How much charge puts BLi⁷⁺'s 1sσ level at −28.125?

An electron in ℝ³ has H = −½Δ − λ(5/r_A + 3/r_B) in atomic units, with A and B fixed 0.4 apart. 1sσ is the lowest level with axial angular momentum 0. We enclose the coupling λ at which its energy is −28.125.

Bounds are rounded outwards (lower ones down, upper ones up), and the denominator ⟨P·WP⟩ is rounded down. Gaps come from the printed bounds.

Put ξ = (r_A+r_B)/0.4, η = (r_B−r_A)/0.4 and ψ = e^(−1.5ξ)P(ξ,η). Times 2r_Ar_B, the equation becomes LP = λWP, with W = 3.2ξ + 0.8η ≥ 2.4 and
LP = −(ξ²−1)(P_ξξ − 3P_ξ) − 2ξ(P_ξ − 1.5P) − (1−η²)(P_ηη − 2.25P) + 2ηP_η.
L is symmetric for the weight e^(−3ξ), under which ξ and η are independent, with ⟨ξ⟩ = 4/3, ⟨ξ²⟩ = 17/9, ⟨ξ³⟩ = 26/9, ⟨ξ⁴⟩ = 131/27, ⟨η²⟩ = 1/3, ⟨η⁴⟩ = 1/5, ⟨η⁶⟩ = 1/7, ⟨η⁸⟩ = 1/9 and ⟨η¹⁰⟩ = 1/11.

λ is the lowest eigenvalue of this problem, and Temple's bound needs a floor ρ under the second. The values of 1/λ are the eigenvalues of the attraction relative to −½Δ + 28.125. For one charge Z they are (2/15)Z times 1 (once), 1/2, 1/3, …, from hydrogen's levels at m = 0. By Weyl's inequality, the sum's second is at most A's second plus B's first. So 1/λ₂ ≤ (2/3)(1/2) + (2/5)(1), and ρ = 15/11 will do. Adding the two top ones already gives λ ≥ 15/16.

L acts as
L(1) = 2.25 + 3ξ − 2.25η²,
L(η²) = −2 + 8.25η² + 3ξη² − 2.25η⁴,
L(η) = 4.25η + 3ξη − 2.25η³,
L(ξ) = −3 + 0.25ξ + 6ξ² − 2.25ξη²,
L(ξη³) = −6ξη − 3η³ + 12.25ξη³ + 6ξ²η³ − 2.25ξη⁵,
so P = 6 + ξ + 5η + 4η² + ξη³ has LP = 2.5 + 18.25ξ + 21.25η + 6ξ² + 9ξη + 19.5η² + 9.75ξη² − 14.25η³ + 12.25ξη³ − 9η⁴ + 6ξ²η³ − 2.25ξη⁵ and WP = 19.2ξ + 4.8η + 3.2ξ² + 16.8ξη + 4η² + 12.8ξη² + 3.2η³ + 3.2ξ²η³ + 0.8ξη⁴.
Then ⟨P·LP⟩/⟨P·WP⟩ ≈ 500.843/412.720, the mean, is between 1.2135 and 1.2136, so λ ≤ 1.2136. The residual f = LP − 1.21WP is
2.5 − 4.982ξ + 15.442η + 2.128ξ² − 11.328ξη + 14.66η² − 5.738ξη² − 18.122η³ + 12.25ξη³ − 9η⁴ + 2.128ξ²η³ − 0.968ξη⁴ − 2.25ξη⁵.
Averaged over η, f² is about 50.434 − 110.34ξ + 90.308ξ² − 33.426ξ³ + 5.1753ξ⁴, and its exact coefficients give ⟨f²⟩ ≤ 2.45. The variance is at most ⟨f²/W⟩/⟨P·WP⟩, and W ≥ 2.4 puts that under 2.45/(2.4×412.720) ≤ 0.00248. Temple's bound, mean − variance/(ρ − mean), is λ ≥ 1.2135 − 0.00248/(15/11 − 1.2136) ≥ 1.196.

Goerisch's device recovers what W ≥ 2.4 wastes: for any polynomial w, ⟨f²/W⟩ ≤ 2⟨fw⟩ − ⟨Ww²⟩ + ⟨(f−Ww)²⟩/2.4. From 1.03 at w = 0, the best w of degrees (0,1) in ξ and η gives 1.02 (λ ≥ 1.1970), (1,2) gives 0.831 (λ ≥ 1.2000), (1,4) gives 0.543 (λ ≥ 1.2047), (2,6) gives 0.481 (λ ≥ 1.2057) and (4,8) gives 0.470 (λ ≥ 1.2059).

At w = 0, dropping any term but the 6 from 6 + ξ + 5η + 4η² + ξη³ leaves [0.71, 1.24] without 4η², [0.90, 1.26] without 5η, [1.146, 1.218] without ξ and [1.159, 1.216] without ξη³.

Lehmann's method maximizes Temple's bound over all P of given degrees in ξ and η, still with ρ = 15/11. The small w has the same degrees as P, and the large w, which the gap refers to, one more in ξ and two more in η. Each row raises whichever degree turns out to help more.
degrees | λ ≥ (small w) | λ ≥ (large w) | λ ≤ | gap/λ | time
(0,0) | 0.115 | 0.613 | 1.290 | 56% | 3 ms
(0,1) | 0.692 | 0.918 | 1.242 | 27% | 5 ms
(0,2) | 1.127 | 1.165 | 1.218 | 4.4% | 8 ms
(1,2) | 1.176 | 1.190 | 1.215 | 2.1% | 20 ms
(1,3) | 1.2072 | 1.2097 | 1.2132 | 0.29% | 30 ms
(1,4) | 1.21152 | 1.21227 | 1.21310 | 0.068% | 40 ms
(2,4) | 1.21282 | 1.21292 | 1.21307 | 0.012% | 0.1 s
(2,5) | 1.212952 | 1.213004 | 1.213061 | 0.0047% | 0.1 s
(3,5) | 1.2130436 | 1.2130505 | 1.2130588 | 0.00068% | 0.2 s

By scaling, charges 5 and 3 at the distance 0.4λ have the energy (−28.125)/λ². By the virial theorem, distance times energy falls as they part, so BLi⁷⁺ at 0.4 has 1sσ above (−28.125)/1.21305 ≥ −23.19.